Six strictly correlated electrons in a row of four model atoms

On a continuous line, the density ρ is a sum of normalized peaks, with weights 2 for exp(−|x|), 1.25 for exp(−2|x − 4|), 1.75 for exp(−2|x − 9|) and 1 for exp(−|x − 13|). Pairs at distance d repel with w = 1/d. V is the least mean repulsion of any plan, a joint distribution of the six positions with density ρ.

Bounds on the repulsion are rounded outwards (lower ones down, upper ones up). Gaps come from the printed numbers.

Let N(x) be the mean number to the left of x. For falling, convex w, Seidl's plan is optimal (Colombo, De Pascale and Di Marino): draw t uniformly from (0, 1), and put the electrons where N(x) = t, t + 1, t + 2, t + 3, t + 4 and t + 5. It keeps the count in every interval as steady as whole numbers allow. Here the electrons' territories meet at x = 0.00, 2.82, 4.48, 8.92 and 10.52.

To bound its energy, cut t into K equal slices. Since w is convex, a pair's mean repulsion in a slice is at least w at its mean distance (Jensen), and at most the chord of w there, drawn across all distances that the positions' ranges allow (w at the least, if they are unbounded). For K = 5, with the chords from unrounded positions:
t | ranges of the positions | mean positions | repulsion ≥ | ≤
0 to 0.2 | −∞ to −1.61, 0.00 to 0.22, 2.82 to 3.50, 4.48 to 5.31, 8.92 to 9.04, 10.52 to 12.09 | −2.61, 0.11, 3.22, 4.79, 8.98, 11.39 | 3.30 | 3.89
0.2 to 0.4 | −1.61 to −0.92, 0.22 to 0.51, 3.50 to 3.80, 5.31 to 8.11, 9.04 to 9.18, 12.09 to 12.78 | −1.22, 0.36, 3.67, 7.16, 9.11, 12.47 | 3.35 | 3.83
0.4 to 0.6 | −0.92 to −0.51, 0.51 to 0.91, 3.80 to 3.99, 8.11 to 8.53, 9.18 to 9.38, 12.78 to 13.22 | −0.70, 0.70, 3.91, 8.35, 9.27, 13.00 | 3.94 | 4.15
0.6 to 0.8 | −0.51 to −0.22, 0.91 to 1.58, 3.99 to 4.18, 8.53 to 8.76, 9.38 to 9.69, 13.22 to 13.92 | −0.36, 1.21, 4.08, 8.66, 9.52, 13.53 | 3.95 | 4.16
0.8 to 1 | −0.22 to 0.00, 1.58 to 2.82, 4.18 to 4.48, 8.76 to 8.92, 9.69 to 10.52, 13.92 to ∞ | −0.108, 2.177, 4.316, 8.843, 10.018, 14.916 | 3.47 | 3.90

Averaging over the slices, with the last upper bound standing for V in gap/V:
K | V ≥ | V ≤ | gap/V | time
1 | 3.26 | no bound | – | 0.02 s
2 | 3.44 | 5.75 | 63% | 0.02 s
5 | 3.602 | 3.986 | 11% | 0.05 s
20 | 3.651 | 3.683 | 0.88% | 0.2 s
100 | 3.65528 | 3.65743 | 0.059% | 1 s
500 | 3.655515 | 3.655725 | 0.0057% | 5 s

The dual certificate is the Kantorovich potential u, whose slope at x is the leftward force from the other electrons when one is at x. With u(−∞) = 0, uncertified and from unrounded positions:
x | ρ | N(x) | the others | u′ | u
−4.5 | 0.011 | 0.011 | 0.0, 2.9, 4.5, 8.9, 10.6 | 0.09 | 0.61
−3 | 0.050 | 0.050 | 0.1, 3.1, 4.6, 8.9, 11.0 | 0.16 | 0.79
−1.5 | 0.22 | 0.223 | 0.3, 3.5, 5.6, 9.1, 12.2 | 0.40 | 1.18
0 | 1.0 | 1.000 | −8.5, 2.8, 4.5, 8.9, 10.5 | 0.18 | 1.90
1.5 | 0.23 | 1.781 | −0.2, 4.2, 8.7, 9.7, 13.8 | −0.15 | 1.52
3 | 0.22 | 2.035 | −3.4, 0.0, 4.6, 8.9, 10.8 | 0.32 | 1.67
4.5 | 0.47 | 3.009 | −4.7, 0.0, 2.9, 8.9, 10.6 | −0.36 | 1.75
6 | 0.030 | 3.239 | −1.4, 0.3, 3.6, 9.1, 12.3 | −0.09 | 1.32
7.5 | 0.091 | 3.294 | −1.2, 0.3, 3.7, 9.1, 12.5 | 0.33 | 1.46
9 | 1.8 | 4.134 | −2.0, 0.1, 3.3, 4.9, 11.7 | 0.02 | 2.69
10.5 | 0.13 | 4.997 | 0.0, 2.8, 4.5, 8.9, 18.3 | −0.44 | 1.40
12 | 0.19 | 5.182 | −1.7, 0.2, 3.5, 5.1, 9.0 | −0.16 | 1.00
13.5 | 0.30 | 5.697 | −0.4, 1.2, 4.1, 8.7, 9.5 | −0.13 | 0.79
15 | 0.068 | 5.932 | −0.1, 2.4, 4.4, 8.9, 10.1 | −0.09 | 0.62
16.5 | 0.015 | 5.985 | 0.0, 2.7, 4.5, 8.9, 10.4 | −0.06 | 0.52

Moving the peaks, with their shapes fixed (K = 200):
centres | V ≥ | V ≤
0, 2, 4.5, 6.5 | 6.14691 | 6.14792
0, 3, 6.75, 9.75 | 4.48254 | 4.48337
0, 6, 13.5, 19.5 | 2.85840 | 2.85921
0, 8, 18, 26 | 2.47935 | 2.48028